Ising model on the hcp lattice, with J₁, J₁′, J₃, W₁, W₂ and h

The infinite hcp lattice consists of the integer points (x, y, z) with x − y ≡ 0 mod 3 for even z and x − y ≡ 1 mod 3 for odd z, with metric R² = x² + xy + y² + 2z². Each site has a spin σ = ±1, and H = Σ J σᵢσⱼ + Σ W σᵢσⱼσₖ − Σ h σᵢ, counting each pair once, with couplings labelled by symmetry class. W₁ acts on every image of the equilateral triangle (0,0,0), (1,1,0), (−1,2,0) (1 per site). W₂ acts on every image of the equilateral triangle (0,0,0), (1,1,0), (1,0,1) (6 per site).

class | R² | example | pairs per site
1 | 3 | (0,0,0) to (1,1,0), Δz = 0 | 3
1′ | 3 | (0,0,0) to (1,0,1), Δz = ±1 | 3
3 | 8 | (0,0,0) to (0,0,2) | 1

Bound the ground-state energy per site, E₀, for (J₁, J₁′, J₃, W₁, W₂, h) = (5, 3, 1, 1, −1, 8), (3, 1, −2, −1, 1, 2), (8, 1, 8, −3, −3, 30), (3, 3, 1, 1, 1, 12) and (8, 6, −2, 1, 3, 4).

With spatial averages M = ⟨σ⟩, C = ⟨σᵢσⱼ⟩ and T = ⟨σᵢσⱼσₖ⟩, the energy per site is E = 3J₁C₁ + 3J₁′C₁′ + J₃C₃ + W₁T₁ + 6W₂T₂ − hM. An inequality that holds in every state of a small cluster can be averaged over all the cluster's symmetry images. That makes it a linear constraint on these moments in any configuration, periodic or not. Below, a, b, c, … are the values on a cluster's sites, in order, and brackets give the classes of their pairs. Each step adds a constraint that the last optimum violates, and minimizes E again. The steps were picked from a wider search, with the final certificate known.

For (5, 3, 1, 1, −1, 8), E = −8M + 15C₁ + 9C₁′ + C₃ + T₁ − 6T₂. Term by term, E ≥ −40 at the moments (M, C₁, C₁′, C₃, T₁, T₂) = (1, −1, −1, −1, −1, 1).
On the pair a (0,0,0), b (1,1,0) [in class 1], L₁ = ⟨(1−a)(1−b)⟩ = 1 − 2M + C₁ ≥ 0. It was −2 at the last optimum; now linear programming gives E ≥ −32 at (0, −1, −1, −1, −1, 1).
On the equilateral triangle a (0,0,0), b (1,1,0), c (1,0,1) [ab in class 1; ac, bc in 1′], ⟨(a+b+c)²⟩ = 3 + 2C₁ + 4C₁′ ≥ 1, as the sum is odd, so L₂ = 1 + C₁ + 2C₁′ ≥ 0. It was −2; now E ≥ −23 at (0, −1, 0, −1, −1, 1).
On (0,0,0), (1,1,0), (−1,2,0) [all pairs in class 1], (a+b+c)² ≥ 1 gives L₃ = 1 + 3C₁ ≥ 0. It was −2; now E ≥ −56/3 at (1/3, −1/3, −1/3, −1, −1, 1).
On (0,0,0), (0,0,2) [in class 3], L₄ = ⟨(1−a)(1−b)⟩ = 1 − 2M + C₃ ≥ 0. It was −2/3; now E ≥ −18 at (1/3, −1/3, −1/3, −1/3, −1, 1).
On (0,0,0), (1,1,0), (1,0,1) [ab in 1; ac, bc in 1′; abc in T₂], L₅ = ⟨(1−a)(1−b)(1−c)⟩ = 1 − 3M + C₁ + 2C₁′ − T₂ ≥ 0. It was −2; now E ≥ −40/3 at (−1/3, −1/3, −1/3, −1, −1, 1).
On (0,0,0), (1,0,1), (0,0,2) [ab, bc in 1′; ac in 3], (a+b+c)² ≥ 1 gives L₆ = 1 + 2C₁′ + C₃ ≥ 0. It was −2/3; now E ≥ −38/3 at (−1/3, −1/3, −1/3, −1/3, −1, 1).
On (0,0,0), (1,1,0), (−1,2,0) [all pairs in class 1; abc in T₁], L₇ = ⟨(1+a)(1+b)(1+c)⟩ = 1 + 3M + 3C₁ + T₁ ≥ 0. It was −2; now E ≥ −97/9 at (−1/9, −1/3, 0, −1, 1/3, 1).
On the regular tetrahedron a (2,−1,0), b (0,0,0), c (1,1,0), d (1,0,1) [ab, ac, bc in class 1; abd, acd, bcd in T₂], ⟨(1−a)(1−b)(1−c)(1−d) + (1+a)(1+b)(1+c)(1−d)⟩ = 2 − 2M + 6C₁ − 6T₂, so L₈ = 1 − M + 3C₁ − 3T₂ ≥ 0. It was −26/9; now E ≥ −25/3 at (0, −1/3, −1/3, −1/3, 0, 0).
On the triangular bipyramid a (1,0,−1), b (2,−1,0), c (0,0,0), d (1,1,0), e (1,0,1) [bc, bd, cd in 1; ab, ac, ad, be, ce, de in 1′; ae in 3], ⟨(a+b+c+d+e)²⟩ = 5 + 6C₁ + 12C₁′ + 2C₃ ≥ 1, so L₉ = 2 + 3C₁ + 6C₁′ + C₃ ≥ 0. It was −4/3; now E ≥ −8 at (1/5, −1/3, −1/15, −3/5, −3/5, −1/15).
The certificate is E + 8 = (3/2)L₃ + (1/2)L₄ + 3L₅ + L₇ + L₈ + (1/2)L₉, in which no term is negative. From above, a search of periodic cells suggests σ = −1 only where 2x − z ≡ 0, 1 mod 5 (10-site cell). Per cell 20 of 30, 16 of 30 and 8 of 10 pairs are antiparallel, which matches the optimum, so E₀ = −8.
Relative to the ordering energy (a uniformly random configuration’s energy minus this one’s), 8, the gap went 400%, 300%, 188%, 133%, 125%, 67%, 58%, 35%, 4.2%, 0, and dropping one constraint reopens it to 11% (L₃), 3.1% (L₄), 25% (L₅), 5.0% (L₇), 35% (L₈) or 4.2% (L₉). As T₂ = −1/15 + (11/30)L₃ + (1/30)L₄ + (1/10)L₅ − (11/30)L₈ − (1/30)L₉, any configuration within ε of E₀ has −1/15 − (11/30)ε ≤ T₂ ≤ −1/15 + (11/45)ε.

For (3, 1, −2, −1, 1, 2), E = −2M + 9C₁ + 3C₁′ − 2C₃ − T₁ + 6T₂. With L₁ to L₉, E ≥ −41/3 at (1/3, −1/3, −1/3, 1, 1, −1).
On the sites of L₇, L₁₀ = ⟨(1−a)(1−b)(1−c)⟩ = 1 − 3M + 3C₁ − T₁ ≥ 0. It was −2; now E ≥ −37/3 at (−1/3, −1/3, −1/3, 1, 1, −1).
On the sites of L₅, L₁₁ = ⟨(1+a)(1+b)(1+c)⟩ = 1 + 3M + C₁ + 2C₁′ + T₂ ≥ 0. It was −2; now E ≥ −35/3 at (1/3, −1/3, −1/3, 1, −1, −1).
On the regular tetrahedron a (2,−1,0), b (0,0,0), c (1,1,0), d (1,0,1) [ab, ac, bc in 1; ad, bd, cd in 1′], ⟨(a+b+c+d−1)²⟩ = 5 − 8M + 6C₁ + 6C₁′ ≥ 1, so L₁₂ = 2 − 4M + 3C₁ + 3C₁′ ≥ 0. It was −4/3; now E ≥ −189/17 at (3/17, −1/3, −5/51, 1, −9/17, −1).
On the sites of L₅, L₁₃ = ⟨(1−a)(1−b)(1+c)⟩ = 1 − M + C₁ − 2C₁′ + T₂ ≥ 0. It was −16/51; now E ≥ −53/5 at (1/5, −1/5, −1/5, 1, −1/5, −1).
On the sites of L₈, ⟨(1−a)(1−b)(1−c)(1+d) + (1+a)(1+b)(1+c)(1+d)⟩ = 2 + 2M + 6C₁ + 6T₂, so L₁₄ = 1 + M + 3C₁ + 3T₂ ≥ 0. It was −12/5; now E ≥ −7 at (1/2, 1/2, −1/2, 1, 1, −1).
On (0,0,0), (1,0,1) [in class 1′], L₁₅ = ⟨(1−a)(1−b)⟩ = 1 − 2M + C₁′ ≥ 0. It was −1/2, but (1/5, 1/5, −3/5, 1, 1, −3/5) still reaches −7.
On the regular octahedron a (0,0,0), b (1,1,0), c (−1,2,0), d (1,0,1), e (−1,1,1), f (0,2,1), add these lines, whose means follow the arrows:
  a + b + c + d + e + f → 6M
  ab + ac + bc + de + df + ef → 6C₁
  2(ad + ae + bd + bf + ce + cf) → 12C₁′
  −2(abc + def) → −4T₁
  abd + ace + ade + bcf + bdf + cef → 6T₂
Over 2⁶ states the least sum is −6, so L₁₆ = 3 + 3M + 3C₁ + 6C₁′ − 2T₁ + 3T₂ ≥ 0. It was −16/5; now E ≥ −19/3 at (1/3, 1/9, −1/3, 1, 1/3, −5/9).
The certificate is E + 19/3 = (7/12)L₁₀ + (5/12)L₁₂ + (43/24)L₁₄ + (1/2)L₁₅ + (5/24)L₁₆ + 2(1 − C₃). Take σ = −1 only where x − y ≡ 0, 4 mod 9 (6-site cell). Per cell 8 of 18, 12 of 18 and 0 of 6 pairs are antiparallel, which matches the optimum, so E₀ = −19/3.
Relative to the ordering energy, 19/3, the gap went 116%, 95%, 84%, 76%, 67%, 11%, 11%, 0, and dropping one constraint reopens it to 11% (L₁₀), 61% (L₁₄), 4.2% (L₁₅) or 11% (L₁₆). Dropping just L₁₂ costs nothing. For general couplings the multipliers are (2J₁ − 6J₁′ − 7W₁ − 2W₂ + h)/12 on L₁₀, (10J₁ + 6J₁′ + 7W₁ − 22W₂ − h)/12 on L₁₂, (2J₁ − 6J₁′ + 5W₁ + 46W₂ + h)/24 on L₁₄, (10W₂ + h − 4J₁ − W₁)/2 on L₁₅, (6J₁′ + 2W₂ − 2J₁ − 5W₁ − h)/24 on L₁₆ and −J₃ on (1 − C₃). Varying h alone, the proof holds for 1 ≤ h ≤ 7. Below 1 the structure is beaten by σ = −1 only where x + y ≡ 0 mod 2 (4-site cell, B19 order), with moments (0, −1/3, −1/3, 1, 0, 0). Above 7 it is beaten by σ = −1 only at (0,0,0), (0,2,1), with periods (0,0,2), (2,2,0), (−2,4,0) (8-site cell, D0₁₉ order), with moments (1/2, 0, 0, 1, −1/2, −1/2).

For (8, 1, 8, −3, −3, 30), E = −30M + 24C₁ + 3C₁′ + 8C₃ − 3T₁ − 18T₂. With L₁ to L₁₆, E ≥ −124/7 at (1/7, 1/7, −1/7, −5/7, 1, 3/7).
On the tetrahedron a (1,0,−1), b (0,0,0), c (1,1,0), d (1,0,1), add:
  ad → C₃
  −(abc + bcd) → −2T₂
Over 2⁴ states the least sum is −1, so L₁₇ = 1 + C₃ − 2T₂ ≥ 0. It was −4/7; now E ≥ −118/7 at (1/7, −1/7, −1/7, −5/7, 1/7, 1/7).
On a (1,0,−1), b (2,−1,0), c (0,0,0), d (1,1,0), e (1,0,1), f (2,−1,2), g (0,0,2), k (1,1,2), l (1,0,3), add:
  −2e − 4(a + l) − 6(b + c + d + f + g + k) → −46M
  3(bc + bd + cd + fg + fk + gk) → 18C₁
  4(ab + ac + ad + be + ce + de + ef + eg + ek + fl + gl + kl) → 48C₁′
  6(bf + cg + dk) + 4(ae + el) → 26C₃
  −(bce + bde + cde + efg + efk + egk) − 4(abc + abd + acd + fgl + fkl + gkl) → −30T₂
Over 2⁹ states the least sum is −32, so L₁₈ = 16 − 23M + 9C₁ + 24C₁′ + 13C₃ − 15T₂ ≥ 0. It was −24/7; now E ≥ −67/4 at (1/4, 0, 0, −1/2, 1/4, 1/4).
The certificate is E + 67/4 = (99/16)L₄ + (9/8)L₅ + (145/32)L₈ + 3L₁₀ + (45/32)L₁₇ + (1/32)L₁₈. Take σ = −1 only where 4x − y + 6z ≡ 0, 1, 3, 4, 9, 19 mod 24 (16-site cell). Per cell 24 of 48, 24 of 48 and 12 of 16 pairs are antiparallel, which matches the optimum, so E₀ = −67/4.
Relative to the ordering energy, 67/4, the gap went 5.8%, 0.64%, 0, and dropping one constraint reopens it to 26% (L₄), 4.5% (L₅), 37% (L₈), 27% (L₁₀), 4.0% (L₁₇) or 0.64% (L₁₈). The simpler choice of σ = +1 everywhere has moments (1, 1, 1, 1, 1, 1), so the certificate's nonzero term is L₁₈ = 24, and it lies (1/32)·24 = 3/4 above the lower bound.

For (3, 3, 1, 1, 1, 12), E = −12M + 9C₁ + 9C₁′ + C₃ + T₁ + 6T₂. With L₁ to L₁₈, E ≥ −32/3 at (1/3, 1/9, −1/3, −1/3, −1, −5/9).
On (0,0,0), (1,1,0), (−1,2,0), add:
  −(a + b + c) → −3M
  −(ab + ac + bc) → −3C₁
  3abc → 3T₁
Over 2³ states the least sum is −3, so L₁₉ = 1 − M − C₁ + T₁ ≥ 0. It was −4/9; now E ≥ −92/9 at (1/3, 1/9, −1/3, −1/3, −5/9, −5/9).
On the sites of L₉, ⟨(a+b+c+d+e−2)²⟩ = 9 − 20M + 6C₁ + 12C₁′ + 2C₃ ≥ 1, so L₂₀ = 4 − 10M + 3C₁ + 6C₁′ + C₃ ≥ 0. It was −4/3; now E ≥ −46/5 at (1/5, 1/5, −3/5, 1, −3/5, −3/5).
On a (2,−1,0), b (0,0,0), c (3,0,0), d (1,1,0), e (−1,2,0), f (2,2,0), g (0,3,0), k (1,0,1), l (2,1,1), m (0,2,1), add:
  4(k + l + m) + 3(a + b + c + e + f + g) − 18d → 12M
  6(ab + cf + eg) + 3(ad + bd + cd + de + df + dg) − 2(kl + km + lm) − 6(ac + be + fg) → 12C₁
  3(ak + bk + cl + em + fl + gm) + 2(dk + dl + dm) → 24C₁′
  6(acd + bde + dfg) → 18T₁
  6(abk + cfl + egm) + 3(adk + bdk + cdl + dem + dfl + dgm) + 2(dkl + dkm + dlm) → 42T₂
Over 2¹⁰ states the least sum is −36, so L₂₁ = 6 + 2M + 2C₁ + 4C₁′ + 3T₁ + 7T₂ ≥ 0. It was −8/5; now E ≥ −80/9 at (1/3, 1/9, −1/3, 1, −5/9, −5/9).
The certificate is E + 80/9 = (5/27)L₁₂ + (167/108)L₁₄ + (5/12)L₁₉ + (23/18)L₂₀ + (7/36)L₂₁ + (5/18)(1 − C₃). Take σ = −1 only at (0,0,0), (2,2,0), (1,4,0), (4,0,1), (5,1,1), (0,2,1), with periods (0,0,2), (3,3,0), (−3,6,0) (18-site cell). Per cell 24 of 54, 36 of 54 and 0 of 18 pairs are antiparallel, which matches the optimum, so E₀ = −80/9.
Relative to the ordering energy, 80/9, the gap went 20%, 15%, 3.5%, 0, and dropping one constraint reopens it to 17% (L₁₄), 2.3% (L₁₉), 15% (L₂₀) or 3.5% (L₂₁). Dropping just L₁₂ costs nothing. As T₁ = −5/9 + (20/27)L₁₂ − (7/108)L₁₄ + (11/12)L₁₉ − (7/18)L₂₀ + (1/36)L₂₁ − (7/18)(1 − C₃), any configuration within ε of E₀ has −5/9 − (7/5)ε ≤ T₁ ≤ −5/9 + 4ε.

For (8, 6, −2, 1, 3, 4), E = −4M + 24C₁ + 18C₁′ − 2C₃ + T₁ + 18T₂. With L₁ to L₂₁, E ≥ −19 at (1/7, 1/21, −11/21, 1, −3/7, −3/7).
On a (1,0,−1), b (−1,1,−1), c (2,1,−1), d (0,2,−1), e (2,−1,0), f (0,0,0), g (3,0,0), k (1,1,0), l (−1,2,0), m (2,2,0), o (0,3,0), p (1,0,1), r (−1,1,1), s (2,1,1), t (0,2,1), add:
  4(f + l) + 2(a + d + e + o + p + t) − 8k → 12M
  4(ef + fk + gk + gm + kl + km + lo) + 2(ab + bd + ek + ko + pr + rt) − 6(eg + mo) → 28C₁
  3(cg + cm + gs + ms) + 2(ae + af + ak + bf + bl + ck + dk + dl + do + ep + fp + fr + kp + ks + kt + lr + lt + ot) → 48C₁′
  4(bk + kr) − 2(ce + co + es + os) → 0, in a further class 2, with R² = 6
  2(egk + kmo) → 4T₁
  2(abf + aef + afk + bdl + cgm + dkl + dlo + efp + fkp + fpr + gms + klt + lot + lrt) + cgk + ckm + gks + kms → 32T₂
Over 2¹⁵ states the least sum is −36, so L₂₂ = 9 + 3M + 7C₁ + 12C₁′ + T₁ + 8T₂ ≥ 0. It was −8/21; now E ≥ −75/4 at (1/4, 1/6, −1/2, 1, −1/4, −7/12).
The certificate is E + 75/4 = (253/96)L₁₂ + (665/192)L₁₄ + (13/64)L₁₆ + (1/4)L₂₁ + (21/32)L₂₂ + 2(1 − C₃). Take σ = −1 only where 2x − 5y ≡ 0, 3, 11, 14, 15, 23 mod 24 (16-site cell). Per cell 20 of 48, 36 of 48 and 0 of 16 pairs are antiparallel, which matches the optimum, so E₀ = −75/4.
Relative to the ordering energy, 75/4, the gap went 1.3%, 0, and dropping one constraint reopens it to 28% (L₁₄), 0.21% (L₂₁) or 1.3% (L₂₂). Dropping just L₁₂ or L₁₆ costs nothing. The simpler choice of σ = −1 only where x − y ≡ 0, 4 mod 9 (6-site cell) has moments (1/3, 1/9, −1/3, 1, 1/3, −5/9), so the certificate's nonzero terms are L₂₁ = 8/3 and L₂₂ = 8/3, and it lies (1/4)·(8/3) + (21/32)·(8/3) = 29/12 above the lower bound.

The searches whose results were kept took 3 s.